Sum-rule bounds on the polarizability of HGeP

HGeP is linear, in the order H–Ge–P along z. It has Ge–H = 1.53 Å and Ge–P = 2.01 Å. Ĥ is the Coulomb Hamiltonian of 8 electrons (40 more are frozen) in 8 orbitals: 11σ² 12σ² 5π⁴ of Hartree–Fock (RHF) in aug-cc-pVDZ, and the 4 virtual combinations spanning their coupled response to an electric field along x. Its rounded integrals define a finite-basis problem, not the continuum one. Energies are in Eh, with totals counted from E(RHF) = −2416.591 Eh. The Fock levels are 11σ −0.641 (45% on Ge), 12σ −0.427 (61% on P), 5π −0.319 (58% on P), v₁ 0.052, v₂ 0.104, v₃ 0.210 and v₄ 0.258. Percentages are uncertified weights of orbitals on atoms and, below, of vectors in excitations i → a of the RHF determinant (only the largest are listed).

ψ is the lowest of 480 ¹A₁ states (in C₂v). An excited state n, at ω above it, has strength s = |⟨n|X|ψ⟩|², where X sums the electrons' coordinates. Bound α_xx = 2Σs/ω in atomic units, from the sums m_k = Σsωᵏ, which are expectation values in ψ, and a sharp floor under ω. Bounds are rounded outwards. Widths are taken from the printed bounds; other table entries, intermediate steps and diagnostics use unrounded values.

X takes ψ into 444 excited ¹B₁ states, as 42% 5π → v₂, 22% 5π → v₃ and 14% 11σ → v₁. The lowest (88% 5π → v₂) has ω ≥ Δ = 0.242. Both ψ and Δ come from an untimed diagonalization, and are then verified. The sums are m₀ = 9.36697, m₁ = 3.73505, m₂ = 1.60724 and m₃ = 0.736146. Putting every ω at Δ gives Unsöld's α_xx ≤ 2m₀/Δ = 18.734/0.242 ≈ 77.5. The mean is a₁ = m₁/m₀ = 0.39875, so by convexity α_xx ≥ 18.734/0.39875 ≈ 46.9. With the variance b₁² = m₂/m₀ − a₁² ≈ 0.01259, the worst case is a 2×2 matrix with elements a₁, b₁ and a* that has one level at Δ. That needs a* = 0.242 + 0.01259/(0.39875 − 0.242) ≈ 0.3223, so α_xx ≤ 18.734/(0.39875 − 0.01259/0.3223) ≈ 52.1. From m₃ the true element is a₂ ≈ 0.4093, and 18.734/(0.39875 − 0.01259/0.4093) ≈ 50.90 is a lower bound again. In general the sums through m_2k fix k Lanczos steps, and α_xx = 2m₀/(a₁ − b₁²/(a₂ − b₂²/…)). As the derivatives of 1/ω alternate in sign, this is too low when cut off after a_k (Gauss), and too high when closed by the a* that puts a pole at Δ (Radau):
k | a_k | b_k | a* | α_xx ≥ | ≤ | width/middle
1 | 0.3987 | 0.1122 | 0.3223 | 46.9 | 52.1 | 11%
2 | 0.4093 | 0.1592 | 0.5332 | 50.90 | 51.48 | 1.1%
3 | 0.9717 | 0.4381 | 0.6796 | 51.19 | 51.34 | 0.29%
4 | 0.9973 | 0.4235 | 0.8065 | 51.277 | 51.309 | 0.062%
5 | 1.170 | 0.4805 | 0.8775 | 51.2968 | 51.3043 | 0.015%

The 5 steps take 1 ms. At k = 2, Gauss puts the rounded strengths 4.903 at 0.292 and 4.464 at 0.516, and Radau 2.650 at 0.242, 6.093 at 0.440 and 0.625 at 0.659. The uncertified spectrum's main lines are 1.89 at 0.243 (88% 5π → v₂), 2.26 at 0.346 (86% 5π → v₃) and 3.63 at 0.494 (75% 12σ → v₄). Radau's pole at Δ gives 43% of its bound, and the real level 30% of α_xx. The upper side has 30% of the unrounded slack. The oscillator strengths sum to 2m₁ = 7.47, against 8 active electrons.

For comparison, coupled Hartree–Fock with all electrons and all of aug-cc-pVDZ gives α_xx = 54.2 (uncertified). At a frequency ν < 0.242, 2/ω becomes 1/(ω − ν) + 1/(ω + ν). At k = 5, the ν² coefficient of α_xx lies in [500.0, 502.0], and α_xx(ν) in:
ν | k = 1 | k = 2 | k = 5
0.073 | [48.6, 55.4] | [53.50, 54.48] | [54.155, 54.179]
0.15 | [54.7, 71.3] | [64.5, 68.9] | [67.29, 67.58]
0.22 | [67.5, 183.9] | [99.0, 165.2] | [130, 148]

Changing Ge–P from 2.01 Å, with new orbitals:
Ge–P | Δ | m₀ | a₁ | b₁ | α_xx at k = 1 | at k = 5
1.70 Å | 0.279 | 8.873 | 0.4270 | 0.0900 | [41.5, 44.1] | [43.6499, 43.6530]
2.40 Å | 0.190 | 9.072 | 0.3709 | 0.136 | [48.9, 59.0] | [57.181, 57.208]

So α_xx rises at each step from 1.70 Å to 2.40 Å.